Delsarte–Yudin bounds for 13 axes on ℝP³ with the flat-topped repulsion exp(−(r/0.8)⁴)

N = 13 undirected axes in ℝ⁴ act as classical particles. Two at an angle θ have the distance r = sin θ. (As unit quaternions they are orientations of a rigid body, and θ is half the rotation angle.) The energy E sums exp(−(r/0.8)⁴) over all 78 pairs, and E₀ is its minimum. Particles may coincide.

Bounds are rounded outwards (lower ones down, upper ones up). Gaps and the slack on the trial come from the printed bounds.

Write exp(−(r/0.8)⁴) as f(t), with t = cos²θ. The zonal polynomials of ℝP³ are P₁ = (4t − 1)/3, P₂ = (16t² − 12t + 1)/5, P₃ = (64t³ − 80t² + 24t − 1)/7, P₄ = (256t⁴ − 448t³ + 240t² − 40t + 1)/9, P₅ = (1024t⁵ − 2304t⁴ + 1792t³ − 560t² + 60t − 1)/11, … By the addition theorem, each structure factor S_k = 1 + (2/13) Σ_pairs P_k(t) is a sum of squares. For h = Σ c_k P_k,
E = 84.5 c₀ − 6.5 h(1) + Σ_pairs (f − h) + 6.5 Σ_(k≥1) c_k S_k,
so E₀ ≥ 84.5 c₀ − 6.5 h(1) if h ≤ f and c₁, c₂, … ≥ 0. Numerically f = 0.299 + 0.757 P₁ + 0.123 P₂ − 0.146 P₃ − 0.0441 P₄ + 0.00769 P₅ + 0.00412 P₆ + … The negative P₃ term rules out h = f.

Linear programs find h, and interval arithmetic proves h ≤ f. The dual optimum (uncertified) gives a particle w partners at each contact point t, and its first negative S_k shows the least degree worth trying next.
degree | t (w) with w ≥ 0.01 | f(t) | lower bound | next S_k ≤ −0.002 (k ≤ 20) | seconds
1 | 0.188 (12) | 0.2 | 15.564 | S₂ = −0.65 | 0.06
2 | 0.167 (11.7), 1 (0.3) | 0.184, 1 | 15.906 | – | 0.04

The best of 300 descents puts the particles on 10 sites, to within r = 0.02: 3 sites holding 2 and 7 sites holding 1. Pairs of sites lie at t = 0.0005 (×3), 0.081 (×3), 0.129 (×6), 0.144 (×3), 0.182 (×12), 0.189 (×6), 0.212 (×6), 0.268 (×6). Its S_k start 0.033, 0.46, 2.9, 0.61, 1.5, 1.9. Its verified energy gives 15.906 ≤ E₀ ≤ 16.519. Random positions average 23.331, so the correlation energy (the amount that the upper bound saves) is 6.812. Relative to the correlation energy, the gap is 14% at degree 1 and 9.0% at 2.

A short certificate is exactly
h = 0.265 + 0.647 P₁ + 0.087 P₂,
with h ≤ f proved on 8 subintervals. It has h(1) = 0.999 against f(1) = 1, so E₀ ≥ 15.899. Its slack on the trial is 0.620. From unrounded values, the S_k supply 64.6% of that, including S₁ (22.5%) and S₂ (42.1%). The table shares out the rest, assigning the trial's pairs to the nearest local minimum of f − h.
t | P₁, P₂ | f | h | pairs | share of slack
0.167 | −0.111, −0.112 | 0.1838 | 0.1837 | 75 | 34.9%
1 | 1, 1 | 1.0000 | 0.9990 | 3 | 0.5%

The same h gives E₀ ≥ 0.1325N² − 0.4995N for every N.
N | lower | trial's sites × occupancy | upper
11 | 10.538 | 11×1 | 10.873
12 | 13.086 | 2×2 + 8×1 | 13.582
13 | 15.899 | 3×2 + 7×1 | 16.519
14 | 18.977 | 4×2 + 6×1 | 19.592
15 | 22.320 | 5×2 + 5×1 | 23.002

Must particles come close? If all pairs have r ≥ r₀, h ≤ f is only needed there, and degree 20 gives E ≥ 16.149 for r₀ = 0.3, E ≥ 16.335 for r₀ = 0.4 and E ≥ 16.527 for r₀ = 0.5. The last exceeds the upper bound, so every ground state has a pair with r < 0.5.